Choosing moments to bound the energy of a 14-site piece of the square lattice in the Hubbard model

The sites, with one orbital each, lie on a square grid:

     1
     2
 3   4   5   6   7
 8   9      10  11  12
                13  14

The 16 nearest-neighbour bonds are 1–2, 3–4–5–6–7, 8–9, 10–11–12, 13–14, 2–4, 3–8, 4–9, 6–10, 7–11, 11–13 and 12–14. The Hamiltonian is H = −t Σ hᵢⱼ + U Σ nᵢ↑nᵢ↓, where hᵢⱼ = Σσ (c†ᵢσ cⱼσ + h.c.) hops along a bond. Here t = 1 and U = 8, so energies are in units of t.

E₀ is the lowest energy of this finite lattice model with 14 electrons. Which of 10 families of constraints raise a lower bound on it most cheaply?

Bounds are rounded outwards (lower ones down, upper ones up). Unless stated otherwise, gaps and percentages come from the printed numbers.

The one-electron levels are ±2.532, ±2.317, ±1.578, ±1.140, ±0.657 and 0 (four times), so 14 free electrons leave an open shell, with four in the four orbitals at 0, at a total of −16.45. With the interaction, the best determinant found, with Sᶻ = 1, gives E₀ ≤ −3.8595, and a matrix-product state of bond dimension 200 gives E₀ ≤ −4.8392. Their difference, 0.9797, serves as the correlation energy.

A ground state makes the matrix ⟨A†B⟩ positive semidefinite for A, B in any list of operators, and has ⟨A†(Σnᵢ − 14)⟩ = 0, so the least ⟨H⟩ under these conditions is a lower bound. The first list has 1, cᵢσ, nᵢ, nᵢ↑nᵢ↓, cᵢ↑cᵢ↓, the spins Sᵢ and their adjoints. Averaging over spin rotations, particle–hole conjugation and the eight permutations of the sites that preserve H leaves 273 unknown moments, and the bound is −16.4469, which up to rounding is no better than dropping the interaction. No state has the optimal moments found. They make site 2 empty, single and double with probabilities p₀ = 0.000, p₁ = 1.000 and p₂ = 0.000, for which Cauchy–Schwarz limits √(⟨h₁₂⟩² + ⟨h₂₄⟩²) to √(8p₁)(√p₀ + √p₂) = 0.00, yet they have √(1.730² + 0.898²) = 1.95.

At site 6 the equations of motion are
  [c₆↑, H] = −c₅↑ − c₇↑ − c₁₀↑ + 8n₆↓c₆↑,
  [n₆↓c₆↑, H] = 8n₆↓c₆↑ − (n₆↓c₅↑ − S⁻₆c₅↓ + c†₅↓c₆↑c₆↓) − (n₆↓c₇↑ − S⁻₆c₇↓ + c†₇↓c₆↑c₆↓) − (n₆↓c₁₀↑ − S⁻₆c₁₀↓ + c†₁₀↓c₆↑c₆↓).
They suggest some of these 10 candidates, each taken together with adjoints, spin-rotated images and i ↔ j:
- Hubbard operators: nᵢ↓cᵢ↑ on the 14 sites
- singlet pairs: cᵢ↑cⱼ↓ − cᵢ↓cⱼ↑ on the 16 bonds
- triplet pairs: cᵢ↑cⱼ↑ on the 16 bonds
- spin-dressed electrons: Sᶻᵢcⱼ↑ + S⁻ᵢcⱼ↓ on the 16 bonds
- charge-dressed electrons: nᵢcⱼ↑ on the 16 bonds
- electron triples: cᵢ↑cᵢ↓cⱼ↑ on the 16 bonds
- exchange operators: Sᵢ·Sⱼ on the 16 bonds
- distant spin dressings: Sᶻᵢcₖ↑ + S⁻ᵢcₖ↓ on the 19 pairs i, k two bonds apart
- three-site operators: the spin-½ parts of c†cc, one factor per site, on the 25 connected triples
- three-site density matrices: ρ ⪰ 0 on the 25 connected triples

Each round tries every candidate left. The table gives the share of the remaining gap that it closes, and in brackets the moments that it adds. Of those that close at least 2% and a third of the round's largest share, the best per added moment is kept. A row ends when its family is kept, and too large means over 3500 moments. We stop after six rounds. Figures for sets whose bounds aren't printed use unrounded values.

candidate | round 1 | round 2 | round 3 | round 4 | round 5 | round 6
Hubbard operators | 86% (83) | 67% (83)
singlet pairs | 56% (54)
triplet pairs | 0% (54) | 0% (54) | 0% (54) | 0% (38) | 0% (38) | 0% (38)
spin-dressed electrons | 0% (198) | 49% (198) | 59% (284)
charge-dressed electrons | 73% (198) | 39% (198) | 15% (284) | 3% (420) | 8% (368) | 8% (532)
electron triples | 0% (128) | 0% (128) | 0% (118) | 0% (102) | <0.1% (76) | 0% (76)
exchange operators | 0% (150) | 1% (150) | 0% (150) | 0% (150) | 0% (108) | 0% (108)
distant spin dressings | 0% (229) | 40% (229) | 32% (334) | 67% (538) | 22% (512)
three-site operators | 0% (1558) | 50% (1521) | 15% (1859) | 66% (2456) | 23% (2362) | too large
three-site density matrices | 81% (505) | 71% (489) | 53% (456) | 61% (388)

round | added | moments | largest block | seconds for the kept set | E₀ ≥ | gap/correlation energy
1 | singlet pairs | 327 | 21 | 0.1 | −9.8994 | 517%
2 | Hubbard operators | 410 | 22 | 0.1 | −6.4841 | 168%
3 | spin-dressed electrons | 694 | 42 | 0.2 | −5.5164 | 69%
4 | three-site density matrices | 1082 | 42 | 1.1 | −5.1062 | 27%
5 | distant spin dressings | 1594 | 65 | 2.7 | −5.0481 | 21%
6 | charge-dressed electrons | 2126 | 85 | 5.3 | −5.0315 | 20%

The three-site operators work together with the singlet pairs: they raise the bound by under 0.001 in round 1, but by 2.538 in round 2. Once the singlet pairs are in, the gain from charge-dressed electrons falls from 8.492 to 1.953. Leaving one family out of the final set multiplies its gap by 1.00 (singlet pairs), 2.7 (Hubbard operators), 3.1 (spin-dressed electrons), 1.12 (three-site density matrices), 1.28 (distant spin dressings) and 1.09 (charge-dressed electrons).

Here are some uncertified moments of the optima found, beside the symmetry-averaged trial state's. Some spin correlations are left out.

moment | round 1 | round 2 | round 6 | trial state
⟨n₁↑n₁↓⟩ | 0.037 | 0.024 | 0.026 | 0.026
⟨n₂↑n₂↓⟩ | 0.053 | 0.041 | 0.038 | 0.037
⟨n₃↑n₃↓⟩ | 0.049 | 0.034 | 0.032 | 0.032
⟨n₄↑n₄↓⟩ | 0.070 | 0.064 | 0.057 | 0.054
⟨n₅↑n₅↓⟩ | 0.055 | 0.037 | 0.038 | 0.034
⟨n₆↑n₆↓⟩ | 0.061 | 0.054 | 0.050 | 0.047
⟨n₇↑n₇↓⟩ | 0.044 | 0.033 | 0.032 | 0.031
⟨h₁₂⟩ | 0.980 | 0.836 | 0.835 | 0.840
⟨h₂₄⟩ | 0.996 | 0.674 | 0.451 | 0.423
⟨h₃₄⟩ | 0.991 | 0.623 | 0.508 | 0.506
⟨h₃₈⟩ | 1.003 | 0.727 | 0.620 | 0.607
⟨h₄₅⟩ | 0.990 | 0.687 | 0.631 | 0.545
⟨h₅₆⟩ | 1.019 | 0.730 | 0.654 | 0.573
⟨h₆₇⟩ | 0.966 | 0.676 | 0.554 | 0.543
⟨S₁·S₂⟩ | – | – | −0.632 | −0.640
⟨S₂·S₄⟩ | – | – | −0.203 | −0.187
⟨S₃·S₄⟩ | – | – | −0.308 | −0.333
⟨S₃·S₈⟩ | – | – | −0.440 | −0.448
⟨S₄·S₅⟩ | – | – | −0.367 | −0.310
⟨S₅·S₆⟩ | – | – | −0.393 | −0.343

With the multipliers checked in interval arithmetic, the families kept give −5.0315 ≤ E₀ ≤ −4.8392. For other values of U, here is the bracket with the first list and Hubbard operators, and the share of it that one more family closes. Families that would need 1800 moments or more in the original model are left out.

U | −8 | −2 | 1 | 2 | 4 | 16
E₀ ≤ | −60.839 | −25.319 | −13.624 | −11.319 | −8.068 | −2.588
E₀ ≥ | −62.485 | −26.354 | −14.184 | −12.354 | −9.654 | −3.739
singlet pairs | 0% | 0% | 0% | 0% | 0% | 0%
triplet pairs | 0% | 0% | 0% | 0% | 0% | 0%
spin-dressed electrons | 10% | 11% | 64% | 63% | 59% | 61%
charge-dressed electrons | 18% | 10% | 5% | 7% | 11% | 15%
electron triples | 0% | 0% | 0% | 0% | 0% | 0%
exchange operators | 0% | 0% | 0% | 0% | 0% | 0%
distant spin dressings | 9% | 32% | 64% | 58% | 48% | 17%
three-site density matrices | 48% | 45% | 46% | 45% | 45% | 51%